Weighted clusters for the spin-1/2 Heisenberg model on a bond-depleted honeycomb lattice, J = (−1, 1, −1)

Spins 1/2 sit on an infinite honeycomb lattice with 1/9 of its bonds removed. Its 2D cell has six sites (A1 to A4, B1, B2), and A4(−1,1) is A4 shifted by (−1,1) cells. Each cell's eight bonds form three symmetry classes:
class 1, J₁ = −1: A1–A4(−1,1), A2–A3(0,−1) (making dimers)
class 2, J₂ = 1: A1–B1, A2–B1, A3–B2, A4–B2 (making three-site paths)
class 3, J₃ = −1: A1–A3, A2–A4 (making dimers)
H = Σ J Sᵢ·Sⱼ counts each bond once, with ħ = 1. Bound the ground-state energy per site, e.

Bounds are rounded outwards (lower ones down, upper ones up). Unless stated otherwise, gaps and percentages come from the printed numbers.

Let c₁, c₂, c₃ be the means of ⟨S·S⟩ over each class. Then e = −(1/3)c₁ + (2/3)c₂ − (1/3)c₃. Adding angular momenta shows −c₁ ≥ −1/4 on a bond, −c₃ ≥ −1/4 on a bond and 2c₂ ≥ −1 on a two-arm star (B1, A1, A2). Multiplying by 1/3, 1/3 and 1/3 and summing gives e ≥ −0.5000.

Any state bounds e from above. These repeat a unit along the given cell vectors, perhaps with commuting or disjoint gates on top, so that interval arithmetic can evaluate them on the infinite lattice.
optimized unit | repeated by | e ≤
six unentangled spins | (1,0) (0,1) | −0.3333
six spins with 8 commuting gates exp(−iθSᶻSᶻ), one a bond, in local axes | (1,0) (0,1) | −0.4248
one 12-site cluster | (1,0) (1,−2) | −0.4377
one 12-site cluster joined by three 4-site gates | (1,1) (1,−1) | −0.4417

For Anderson's cluster bound, spread one cell's total couplings, −2 for c₁, 4 for c₂ and −2 for c₃, over the matching terms in a cluster, to make an operator W. Averaged over its symmetry copies, ⟨W⟩ = 6e in the ground state, so e ≥ λ/6 for its lowest eigenvalue λ. The weights can be tuned, and other terms added with weights that cancel over equivalent places, since neither changes that average. These are six of 49 clusters tried with tuned weights, each the best trade-off of bound and simplicity in its size range, except IV, picked as a weaker contrast:
I, a class-2 bond with its three neighbours and one further site: A1, B1, A2, A3, A4(−1,1), A3(0,−1)
II, B1 with its two neighbours and five further sites: B1, A1, A2, A3, A4, B2, A3(0,−1), A4(−1,1)
III, a hexagon with its four neighbours: A1, A3, B2, A4, A2, B1, A2(0,1), A3(0,−1), A1(1,−1), A4(−1,1)
IV, a decagon: A1, B1, A2, A3(0,−1), A1(0,−1), A4(−1,0), B2(−1,0), A3(−1,0), A2(−1,1), A4(−1,1)
V, a class-1 bond with its four neighbours and six further sites: A1, A4(−1,1), B1, B2(−1,1), A3, A2(−1,1), B2, B1(−1,1), A2, A3(−1,1), A4, A1(−1,1)
VI, a class-1 bond with its four neighbours and eight further sites: A1, A4(−1,1), B1, B2(−1,1), A3, A2(−1,1), B2, B1(−1,1), A2, A3(−1,1), A4, A1(−1,1), A3(0,−1), A2(−1,2)

The table has certified lower bounds on e, with the number of free weights in brackets. The gap is from a row's best bound to the best trial state's energy, relative to that energy's magnitude, 0.4417.
cluster | sites | bonds by class | equal weights | tuned weights | added pair terms | added four-site terms | gap | seconds
I | 6 | 2+2+1 | −0.4651 | −0.4631 (2) | −0.4631 (4) | −0.4631 (10) | 4.8% | <0.1
II | 8 | 2+4+2 | −0.4556 | −0.4538 (1) | −0.4533 (3) | −0.4533 (11) | 2.6% | 0.2
III | 10 | 4+4+2 | −0.4524 | none free | none free | none free | 2.4% | <0.1
IV | 10 | 4+4+2 | −0.4779 | none free | none free | none free | 8.2% | <0.1
V | 12 | 1+8+4 | −0.4570 | −0.4498 (4) | −0.4475 (9) | not run | 1.3% | 0.6
VI | 14 | 3+8+4 | −0.4531 | −0.4486 (5) | −0.4445 (15) | not run | 0.63% | 3
On VI, tuned weights close 39% of the gap from −0.4531 and added pair terms 36%. The 8 sites of II beat the 10 of IV by 0.0246.

Number the sites of VI from 1 to 14. Each row's terms share its weight evenly.
for | terms | equal weight | mean in a ground state of that W | tuned weight
c₁ | 1–2 | −2/3 | 0.202 | −1.4
c₁ | 9–13, 10–14 | −4/3 | 0.230 | −0.6
c₂ | 1–3, 2–4 | 1 | −0.463 | 1.7
c₂ | 3–9, 4–10 | 1 | −0.452 | 1.4
c₂ | 5–7, 6–8 | 1 | −0.488 | 0.5
c₂ | 7–11, 8–12 | 1 | −0.484 | 0.4
c₃ | 1–5, 2–6 | −1 | 0.194 | −1.2
c₃ | 9–11, 10–12 | −1 | 0.197 | −0.8
Equal weights let c₂ be −0.488 on 5–7 but −0.452 on the equivalent 3–9. Tuning gives these two terms the weights 0.25 and 0.70, and both means become −0.469 in a mixture of the tuned W's lowest states. For total Sᶻ = 1, 2, 3, 4, 5, W's lowest levels are −2.6921, −2.6921, −2.6921, −2.3934, −2.0831, and no other sector goes below the least of them. With these rounded weights, interval Cholesky factorization proves W ≥ −2.6922, so e ≥ −0.4487. The table's −0.4486 comes from a separate certificate, with the weights tuned to seven decimals.

That optimum still tells apart operators that the lattice makes equivalent. Added terms equalize the sets (a), (b) and (c) in turn, each the best of up to four tried, using five of the ten further free weights.
set | added terms | mean just before its turn | weight
(a) | S·S on 1–4, 2–3 | −0.206 | −0.42
(a) | S·S on 3–13, 4–14 | −0.170 | 0.42
(b) | S·S on 1–7, 2–8 | −0.204 | −0.46
(b) | S·S on 3–5, 4–6 | −0.192 | −0.1
(b) | S·S on 3–11, 4–12 | −0.171 | 0.48
(b) | S·S on 7–9, 8–10 | −0.220 | 0.08
(c) | S·S on 1–10, 2–9 | 0.182 | −0.39
(c) | S·S on 1–13, 2–14 | 0.203 | 0.39
The eight earlier weights are now −1.86, −0.14, 2.14, 1.36, 0.4, 0.1, −2.26, 0.26. With this rounding, W ≥ −2.6691, so e ≥ −0.4449, a gain of 0.0038. With unrounded weights, the three steps bring 43%, 36% and 21% of the gain. The table's −0.4445 comes from a separate certificate, with all 15 free weights tuned to seven decimals.

The best lower bound is the table's entry for VI with added pair terms, whose certificate isn't printed. So −0.4445 ≤ e ≤ −0.4417, which is 0.1084 to 0.1112 below the unentangled state's −0.3333. Quantum Monte Carlo on 864 sites at temperature 1/40 gives an uncertified −0.4423 ± 0.0001, 79% of the way from the lower bound to the upper.
uncertified mean | optimum of cluster VI | best trial state | difference × coefficient in e
c₁ | 0.2003 | 0.1914 | 0.0030
c₂ | −0.4653 | −0.4683 | −0.0020
c₃ | 0.2023 | 0.1971 | 0.0017
The last column adds up to 0.0027, which differs from cluster VI's gap of 0.0028 owing to rounding.

Retuning cluster V, without added terms, at other values of J₂ gives these bounds, beside its uncertified means:
J₂ | e ≥ | c₁ | c₂ | c₃
0.25 | −0.2282 | 0.24 | −0.40 | 0.24
0.5 | −0.2983 | 0.23 | −0.44 | 0.22
0.75 | −0.3728 | 0.22 | −0.46 | 0.21
1.25 | −0.5283 | 0.21 | −0.47 | 0.19
1.5 | −0.6079 | 0.20 | −0.48 | 0.18
2 | −0.7690 | 0.19 | −0.49 | 0.17
Used as a trial state at another J₂, the original ground state has energy e + ((2/3)c₂)(J₂ − 1), which can't be below that row's bound. Since e ≤ −0.4417, J₂ = 2 gives c₂ ≥ (−0.7690 + 0.4417)/(2/3) ≥ −0.491 and J₂ = 0.5 gives c₂ ≤ (−0.2983 + 0.4417)/(−1/3) ≤ −0.430.